Boundary terms in a cluster bound for the Hubbard model with correlated hopping on the decorated honeycomb lattice at n = 7/5

Spin-½ electrons move on an infinite two-dimensional lattice with sites A, B, C, D and E in each cell. Each cell's bonds, with the far end's cell offset in brackets, are A–C, B–C, B–D, B–E, D–A(1,0), E–A(0,1). Coordination numbers are 3 for A and B, and 2 for C, D and E.

  H = Σ_bonds [−t T_ij + κ(X_ij + X_ji)] + Σ_sites U d_i,

with T_ij = Σ_σ (c†_iσ c_jσ + h.c.), n_i = n_i↑ + n_i↓, d_i = n_i↑ n_i↓ and X_ij = Σ_σ (c†_iσ c_jσ + h.c.) n_i,−σ. Here t = 1, κ = 0.6 and U = 4. There are n = 7/5 electrons per site, or 7 per cell, and e is the ground-state energy per site.

Take the cluster A00 B00 C00 D00 E00, with sites numbered 1 to 5 in that order. Sites are named by position, so B10 is site B of cell (1,0). Which equalities between the means of equivalent operators raise its lower bound on e most, starting from equal weights?

Bounds are rounded outwards (lower ones down, upper ones up). Gaps and percentages come from the printed numbers.

Averaging a ground state over the lattice's symmetries keeps its energy and gives equivalent terms equal means. The equivalent sites are A ~ B and C ~ D ~ E. So if a cluster operator h has the same total coefficient, for each type of term, as one cell of H − μ Σ n_i, then 5e − 7μ = ⟨h⟩, which is at least the lowest level λ of h over all sectors of particle number and Sᶻ. Each bound has its own best μ, and a cluster's means refer to a mixture of the lowest states of h with the right density. The cluster has the bonds 13 23 24 25. Equal weights give
  h = −1.5(T_13 + T_23 + T_24 + T_25) + 4(d_1 + d_2 + d_3 + d_4 + d_5) + 0.9(X_13 + X_23 + X_24 + X_25 + X_31 + X_32 + X_42 + X_52) − μ[(n_1 + n_2 + n_3 + n_4 + n_5)],
and e ≥ 1.3641 at μ ≈ 4.01. The largest sector has 100 states. Some of the means that should agree are (uncertified)
  d_1 0.376, d_2 0.285;
  d_3 0.441, d_4 0.493;
  T_13 −0.606, T_23 −0.034, T_24 −0.077;
  X_13 −0.667, X_23 −0.259, X_24 −0.402;
  X_31 −0.691, X_32 −0.178, X_42 −0.211;
  n_1 1.372, n_2 1.231;
  n_3 1.427, n_4 1.485.

Upper bounds come from trial states. Uncorrelated sites, filled at random so as to minimize just the on-site terms, have energy 1.6. A Hartree–Fock state (local spins up to 0.33, a net spin of 0.30 per site) gives e ≤ 1.4692. Separate strips holding 17/18 of the bonds, in matrix-product states of bond dimension 120, give e ≤ 1.4298. A gap is the distance from a lower bound to 1.4298, relative to the energy 1.6 − 1.4298 = 0.1702 gained over the uncorrelated sites.

If operators F and G are equivalent in the lattice, a multiple of F − G may be added to h, and the best one forces ⟨F⟩ = ⟨G⟩. Below, operators are averaged over the permutations generated by (4 5). We write S_i for the spin at i and Y_ij = Σ_σ (c†_iσ c_jσ + h.c.)(n_i,−σ − n_j,−σ)². For the five types of operator whose means disagree most, among simple ones on up to three orbitals, imposing just the most violated relation gives
  n_1 T_23 − n_2 T_13, with mean 0.688: e ≥ 1.3687;
  T_23 − T_13, with mean 0.572: e ≥ 1.3699;
  X_32 − X_31, with mean 0.513: e ≥ 1.3711;
  X_23 − X_13, with mean 0.408: e ≥ 1.3686;
  n_4 T_35 − n_3 T_45, with mean 0.376: e ≥ 1.3679.
Each step below makes such trials and keeps the best, reoptimizing all coefficients. An arrow is a translation, and ~ another symmetry.
step | F | G | their sites | ⟨F⟩, ⟨G⟩ before | both after | lower bound | its rise as a share of the starting gap
1 | X_32 | X_31 | C00 B00 ~ C00 A00 | −0.178, −0.691 | −0.325 | 1.3711 | 11%
2 | X_43 | X_45 | D00 C00 ~ D00 E00 | −0.272, −0.617 | −0.402 | 1.3780 | 11%
3 | X_13 | X_24 | A00 C00 ~ B00 D00 | −0.277, −0.476 | −0.398 | 1.3800 | 3.0%
4 | n_4 T_25 | n_4 T_23 | D00 B00 E00 ~ D00 B00 C00 | −0.064, −0.252 | −0.134 | 1.3812 | 1.8%
5 | Y_23 | Y_13 | B00 C00 ~ A00 C00 | 0.364, 0.278 | 0.334 | 1.3821 | 1.4%
6 | n_2 d_4 | n_1 d_3 | B00 D00 ~ A00 C00 | 0.596, 0.458 | 0.536 | 1.3831 | 1.5%
7 | d_2 T_13 | d_1 T_23 | B00 A00 C00 ~ A00 B00 C00 | 0.067, 0.011 | 0.030 | 1.3841 | 1.5%
8 | n_1 S_2·S_3 | n_2 S_1·S_3 | A00 B00 C00 ~ B00 A00 C00 | −0.202, −0.253 | −0.240 | 1.3845 | 0.6%
9 | n_2 S_3·S_4 | n_2 S_4·S_5 | B00 C00 D00 ~ B00 D00 E00 | −0.092, −0.141 | −0.101 | 1.3846 | 0.2%

At step 2 the largest mismatch, 0.428 between n_2 T_34 and n_2 T_45, would have gained 0.0022, against 0.0069 for the one kept. Steps 2, 4, 5, 6, 7, 8 and 9 bring in operators that h did not contain. Rounded to three decimals, the final certificate, at μ = 4.071, adds to h
  0.286(X_32 − X_31) + 0.076(X_43 − X_45) + 0.25(X_13 − X_24) + 0.093(n_4 T_25 − n_4 T_23) + 0.181(Y_23 − Y_13) + 0.065(n_2 d_4 − n_1 d_3) + 0.121(d_2 T_13 − d_1 T_23) + 0.071(n_1 S_2·S_3 − n_2 S_1·S_3) + 0.023(n_2 S_3·S_4 − n_2 S_4·S_5).
With 0, 1, 2, … electrons the lowest levels are about 0.00, −6.84, −12.21, −16.41, −19.66, −21.527, −21.574, −21.574, −21.574, −21.19, −20.71. The proved minimum gives e ≥ [−21.5743 + 4.071 × 7]/5 ≥ 1.3845. A separate certificate, not shown, has less rounded coefficients, and its own minimum over all particle numbers gives 1.3846.

Optimizing the weights of H's terms imposes 10 relations and gives 1.3877. Whole families, with P_ij = c†_i↑ c†_i↓ c_j↓ c_j↑ + h.c., S_ij = ½ c†_i σ c_j + h.c. (σ being the Pauli matrices) and R_kij = c†_k↑ c†_k↓ (c_i↓ c_j↑ + c_j↓ c_i↑) + h.c., add to that:
family | more relations | lower bound | share of that gap closed
+ n_k T_ij | 5 | 1.3909 | 7.6%
+ S_k·S_ij | 5 | 1.3907 | 7.1%
+ d_k T_ij | 5 | 1.3905 | 6.7%
+ X_ij | 3 | 1.3904 | 6.4%
+ R_kij | 5 | 1.3903 | 6.2%
+ S_i·S_j | 3 | 1.3902 | 5.9%
+ n_k S_i·S_j | 5 | 1.3902 | 5.9%
+ d_k S_i·S_j | 5 | 1.3899 | 5.2%
+ Y_ij | 3 | 1.3895 | 4.3%
+ T_ij | 1 | 1.3894 | 4.0%
+ n_i d_j | 7 | 1.3893 | 3.8%
+ d_i d_j | 3 | 1.3887 | 2.4%
+ n_i n_j | 3 | 1.3887 | 2.4%
+ n_k n_i n_j | 1 | 1.3882 | 1.2%
+ P_ij | 3 | 1.3880 | 0.7%
+ the families on up to two orbitals together | 26 | 1.3940 | 15%
+ the families on up to three orbitals together | 57 | 1.3948 | 17%
The first eight families' largest mismatches at the optimized weights are n_4 T_35 −0.369 against n_3 T_45 −0.781; S_4·S_23 −0.133 against S_4·S_25 −0.248; d_4 T_35 −0.139 against d_3 T_45 −0.257; X_34 −0.269 against X_45 −0.580; R_324 −0.062 against R_425 −0.099; S_3·S_4 −0.024 against S_4·S_5 −0.162; n_2 S_3·S_4 −0.067 against n_2 S_4·S_5 −0.277; d_2 S_3·S_4 −0.043 against d_2 S_4·S_5 −0.115.
The last row took 4 s from a warm start, and the nine chosen relations reach 67% of its gain over their starting point.

The gap 0.0350 of the best bound splits among the terms of H by the difference of their uncertified means:
term | coefficient per site | mean in the bound | in the best trial state | part of the gap
d_i on A and B | 1.6 | 0.3619 | 0.3666 | 0.0075
d_i on C, D and E | 2.4 | 0.4484 | 0.4399 | −0.0204
T_ij | −1.2 | −0.2766 | −0.2736 | −0.0036
X_ij with i on A and B | 0.72 | −0.4448 | −0.4018 | 0.0310
X_ij with i on C, D and E | 0.72 | −0.3779 | −0.3494 | 0.0205

Result: 1.3948 ≤ e ≤ 1.4298, a gap of 21%. The lower bound comes from adding the families on up to three orbitals together, by a separate certificate that is not shown. The best mean-field energy found, 1.4692, is too high by 0.0394 to 0.0744.